A bulk donor with Rashba coupling

In effective atomic units, H = ½p² + 1.5(σ_xp_y − σ_yp_x) − 1/r, with Pauli matrices σ. Enclose E, the lowest level with J_z = L_z + σ_z/2 = 3/2 and even parity in z, in the 3D continuum.

Bounds, including intermediate ones, are rounded outwards (lower ones down, upper ones up), and each ε up to which W ≥ 0 is proved is rounded down. Gaps and percentages come from the printed numbers.

Without the attraction, H₀ has the lowest band ½p² − √((1.5p_y)² + (1.5p_x)²). Its minimum is at |p| = 1.5, where the energy is E₀ = −1.5²/2 = −1.125.

Absorbing the coupling into a matrix gauge field costs at most (2.25 + 2.25)/2, so the diamagnetic inequality gives E ≥ −0.5 − 2.25 = −2.75. Giving 0.125p² to the attraction puts its lowest level in this sector, n = 2, at −0.125/0.25. Then the band of H₀ − 0.125p² starts at −1.5²/1.5 = −1.5. Together, E ≥ −2.0000. From above, the trial function r e^(−λr) with nℓ, m, spin = 2p, 1, ↑ has ⟨H⟩ = 0.5λ² − 0.5λ, and λ = 0.5 gives E ≤ −0.125.

To prove E ≥ ε, show that H − ε has no negative eigenvalue. For a share t of the kinetic energy, write H − ε = [t(p² + λ²)/2 − 1/r] + W. The bracket is diagonal in the Sturmians, which are Coulomb functions with the common exponent λ and ⟨1/r⟩ = 1. Its entries are tλn − 1, with n = radial nodes + ℓ + 1, so only the first few are negative. If W ≥ 0, then W ≥ WP(PWP)⁻¹PW for any projector P (Aronszajn), and with P on a few Sturmians that leaves a finite matrix. For one function φ, with w = ⟨s, Wφ⟩ on each Sturmian s, the determinant changes sign, so that one negative eigenvalue is lifted, if ⟨φ, Wφ⟩ + Σw²/(tλn − 1) < 0. Sturmians left out of a table have w = 0.

Take t = 0.201, λ = 2 and ε = −1.84. Then the band of H₀ − 0.1005p² starts at −1.5²/1.598 ≥ −1.40802. That is at least ε + tλ²/2 = −1.438, so W ≥ 0. For the single Sturmian φ with nℓ, m, spin = 2p, 1, ↑,
  Wφ = [3.196/r − 0.16 + 1.5(σ_xp_y − σ_yp_x)]φ.
The table has each operator's element between s and φ at λ = 1. By scaling, w is their sum with the weights −0.16/2 = −0.08 and 1.5, plus 3.196 for s = φ.
s (nℓ, m, spin) | overlap | σ_xp_y − σ_yp_x | w | tλn − 1 | w²/(tλn − 1)
2p, 1, ↑ | 2 | 0 | 3.036 | −0.196 | −47.03
3p, 1, ↑ | −1 | 0 | 0.08000 | 0.206 | 0.03107
3d, 2, ↓ | 0 | −2 | −3.000 | 0.206 | 43.69
The last column and ⟨φ, Wφ⟩ = 3.036 add up to −0.27 < 0. That lifts the bracket's only negative entry, so E ≥ −1.84.

A mixture φ = Σ c·s does better, at t = 0.19, λ = 1.8 and ε = −1.75. Then the band of H₀ − 0.095p² starts at −1.5²/1.62 = −25/18. That covers ε + tλ²/2 = −1.4422. With ⟨X⟩ for ⟨s, Xφ⟩ at λ = 1.8,
  w = ⟨s, Wφ⟩ = 1.458·n·c + 0.13⟨1⟩ + 1.5⟨σ_xp_y − σ_yp_x⟩.
s (nℓ, m, spin) | c | ⟨1⟩ | ⟨σ_xp_y − σ_yp_x⟩ | w | tλn − 1 | w²/(tλn − 1)
2p, 1, ↑ | 8 | 8.889 | −10.00 | 9.484 | −0.316 | −284.6
3p, 1, ↑ | 0 | −4.444 | 0 | −0.5777 | 0.026 | 12.84
3d, 2, ↓ | 5 | 8.333 | −16.00 | −1.047 | 0.026 | 42.16
4p, 1, ↑ | 0 | 0 | 3.162 | 4.743 | 0.368 | 61.13
4d, 2, ↓ | 0 | −3.402 | 0 | −0.4423 | 0.368 | 0.53
4f, 1, ↑ | 0 | 0 | −3.873 | −5.810 | 0.368 | 91.73
Here Σ cw = 70.64 and the last column sums to −76.21. Their total is negative, so E ≥ −1.75.

Now P takes all Sturmians with n ≤ N. The upper bound is Rayleigh–Ritz's in the same shells, with its own λ, and both are checked in interval arithmetic.
N | functions | λ | t | lower | upper | gap/binding | seconds, given λ
2 | 1 | 1.9 | 0.212 | −1.82 | −0.1 | 3.8 | 0.009
3 | 3 | 1.8 | 0.192 | −1.71 | −1.35 | 0.80 | 0.009
4 | 6 | 1.8 | 0.173 | −1.642 | −1.45 | 0.43 | 0.009
6 | 15 | 1.8 | 0.156 | −1.587 | −1.553 | 0.076 | 0.01
8 | 28 | 1.8 | 0.152 | −1.5746 | −1.5693 | 0.012 | 0.01
11 | 55 | 1.8 | 0.15 | −1.57240 | −1.57212 | 6.3e-4 | 0.01
15 | 105 | 1.8 | 0.151 | −1.5722724 | −1.5722681 | 9.6e-6 | 0.03
21 | 210 | 1.8 | 0.15 | −1.5722705686 | −1.5722705616 | 1.6e-8 | 0.04
The binding energy obeys 0.4472705616 ≤ E₀ − E ≤ 0.4472705686, and relative gaps use its lower end. The earlier lower bounds fall short of the best upper one by 263% (diamagnetic inequality), 95.6% (shared kinetic energy), 60% (one-function projection) and 40% (mixture).

Perturbation theory from −1/8 adds −4.5 (ℓ = 2) at second order. Its total, −4.63, is below the best lower bound by 684% of the binding energy.

Keeping only the lowest angular momenta, at N = 11 and the same λ, with t searched afresh:
max ℓ | its weight in ψ at N = 21 (uncertified) | lower | upper
1 | 0.4099 | −1.84 | −0.1
2 | 0.4172 | −1.70 | −1.43
3 | 0.0912 | −1.632 | −1.501
4 | 0.0549 | −1.599 | −1.552
5 | 0.0155 | −1.583 | −1.5627

At N = 11 and λ = 1.8, a small t leaves more Sturmians with tλn < 1, and a large t makes W ≥ 0 fail sooner:
t | 1/(tλ) | W ≥ 0 is proved up to ε = | lower
0.01 | 55.6 | −1.1526 | none found
0.04 | 13.9 | −1.2367 | none found
0.08 | 6.94 | −1.3525 | −1.5734
0.15 | 3.70 | −1.5666 | −1.57240
0.29 | 1.92 | −2.0544 | −2.055

The best Ritz function's moments (uncertified), with the first trial's in brackets, are ⟨1/r⟩ ≈ 0.635 (0.250), ⟨r⟩ ≈ 1.91 (5.00), ⟨σ_xp_y − σ_yp_x⟩ ≈ −1.67 (0) and ⟨σ_z⟩ ≈ 0.0385 (1.00).

Other levels, bounded the same way:
sector | level | lower | upper | level − E ≥ | ≤
J_z = 1/2, even in z | 1 | −1.96528 | −1.96527 | −0.39301 | −0.39299
J_z = 5/2, even in z | 1 | −1.44098 | −1.44094 | 0.13129 | 0.13134
J_z = 1/2, odd in z | 1 | −1.33137 | −1.33136 | 0.24090 | 0.24092

The sector's lowest level of H + g(σ_xp_y − σ_yp_x) is concave in g, and its slope is the mean ⟨σ_xp_y − σ_yp_x⟩. So the chords between lower bounds at ±g and E ≤ −1.5722705616 enclose that mean.
g | lower at g | lower at −g | mean ≥ | ≤
0.4 | −2.3174003540 | −0.9782403269 | −1.87 | −1.48
0.04 | −1.6399493446 | −1.5061033909 | −1.692 | −1.654
0.005 | −1.5806477069 | −1.5639170492 | −1.6755 | −1.6707